Grand potential of free fermions on the NbO net at T = 1/2

The infinite NbO net has sites A, B and C in each cell (r₁,r₂,r₃). The bonds are A–B, A–B(−1,−1,0), A–C, A–C(−1,0,−1), B–C(0,1,0), B–C(0,0,−1) and their translates, where a bare letter means cell 0. Spinless fermions hop with the one-particle matrix h, whose elements are −1 on every bond, with site energies 2 on A and 0 on B, C measured from the chemical potential. With Boltzmann's constant 1, bound W = 1/3 − T ln 2 − Ω, where Ω is the grand potential per site.

Bounds are rounded outwards (lower ones down, upper ones up), and the gaps between them come from the printed numbers.

Over h's eigenvalues ε, Ω = ⟨ε⟩/2 − T⟨ln 2cosh(ε/2T)⟩. So W is the mean of g(x) = (1/2) ln cosh(√x) over the spectrum of x = h². As a sum of T ln(1 + x/ν²) over Matsubara frequencies ν, g has derivatives of alternating sign. The absolute entries of h map the site weights (3, 2, 2) to (14, 10, 10), at most 5 times as much, so x ≤ 25.

Summing the squares in a row of hᵏ gives the diagonal of h²ᵏ.
At A, h²: 2² + 4×1² = 8; h⁴: 8² + 4×2² + 12×1² = 92; h⁶: 24² + 4×11² + 4×4² + 16×2² + 20×1² = 1208; h⁸: 92² + 4×32² + 4×22² + 8×16² + 8×8² + 14×4² + 16×3² + 12×2² + 28×1² = 17500.
At B and C, h²: 4×1² = 4; h⁴: 4² + 2×2² + 12×1² = 36; h⁶: 2×11² + 2×7² + 4² + 18×2² + 20×1² = 448; h⁸: 36² + 2×32² + 8×16² + 2×14² + 2×10² + 2×8² + 16×4² + 16×3² + 16×2² + 28×1² = 6604.

For k = 0, 1, …, the moments mₖ = ⟨xᵏ⟩ begin 1, 16/3, 164/3, 2104/3, 10236, 490376/3, 8375096/3, 150511888/3. The means of (25 − x)xᵏ begin 59/3, 236/3, 1996/3, 21892/3, 277324/3, 1294768.

A Gauss, Radau or Lobatto rule replaces the spectrum by a few weighted nodes with the same moments up to order K, fixing none, one or both ends of x's range as nodes. The others are the roots of a polynomial that is orthogonal under the weight which vanishes at those ends. The rule integrates a Hermite interpolant of g, whose remainder has one sign, so rules with a node at 0 give lower bounds and the others upper bounds.
K = 1: Lobatto gives (59/75) g(0) + (16/75) g(25), so W ≥ 0.459.
   Gauss gives g(16/3), so W ≤ 0.814.
K = 2: Radau gives (59/123) g(0) + (64/123) g(41/4), so W ≥ 0.653.
   Radau gives (59/63) g(4) + (4/63) g(25) ≈ 0.6204 + 0.1367, so W ≤ 0.758.
K = 3: Lobatto gives 0.4146 g(0) + 0.5623 g(499/59) + (141/6100) g(25) ≈ 0 + 0.6236 + 0.0498, so W ≥ 0.673.
   Gauss, from the roots of 59x² − 922x + 1692, gives 0.71795 g(2.124) + 0.28205 g(13.503) ≈ 0.293 + 0.421, so W ≤ 0.714.
K = 4: Radau, from the roots of 423x² − 9142x + 38081, gives 0.32687 g(0) + 0.52418 g(5.634) + 0.14895 g(15.98) ≈ 0 + 0.4427 + 0.2461, so W ≥ 0.688.
   Radau, from the roots of 15517x² − 205143x + 295624, gives 0.6425 g(1.646) + 0.34731 g(11.575) + 0.01023 g(25) ≈ 0.213 + 0.471 + 0.022, so W ≤ 0.706.
K = 5: Lobatto, from the roots of 36953x² − 679751x + 2321220, gives 0.28886 g(0) + 0.49136 g(4.531) + 0.21438 g(13.864) + 0.0053970 g(25) ≈ 0 + 0.3561 + 0.3249 + 0.0116, so W ≥ 0.6926.
   Gauss, from the roots of 37343x³ − 1044844x² + 7077597x − 6818936, gives 0.5440 g(1.151) + 0.38071 g(8.7998) + 0.075268 g(18.029) ≈ 0.13337 + 0.43324 + 0.13372, so W ≤ 0.7004.

Gaps are relative to the last row's midpoint, W ≈ 0.697, and some odd K are skipped.
K | W ≥ | W ≤ | gap/W
6 | 0.6953 | 0.6989 | 0.52%
7 | 0.6959 | 0.6976 | 0.24%
8 | 0.69647 | 0.69724 | 0.11%
10 | 0.69673 | 0.69692 | 0.027%
12 | 0.696798 | 0.696840 | 0.0060%
14 | 0.696811 | 0.696822 | 0.0016%
These rules and 14 exact moments took 0.3 s. The high-temperature series begins 4/3 − 41/18 + 1052/135 − 14501/420 ≈ −27.68, with growing terms. At K = 8, knowing only x ≤ 50 gives W ≤ 0.69743, and having no ceiling W ≤ 0.69759, which multiply the gap by 1.2 and 1.5.

The derivatives of ½√x tanh(√x/2T) and of √x alternate too. At K = 14, the first gives the energy −0.604194 ≤ ⟨H − μN⟩ ≤ −0.604096 per site, hence for the entropy s = (⟨H − μN⟩ − Ω)/T, 0.21171 ≤ s ≤ 0.21194. The second gives −0.662 ≤ Ω ≤ −0.645 at T = 0.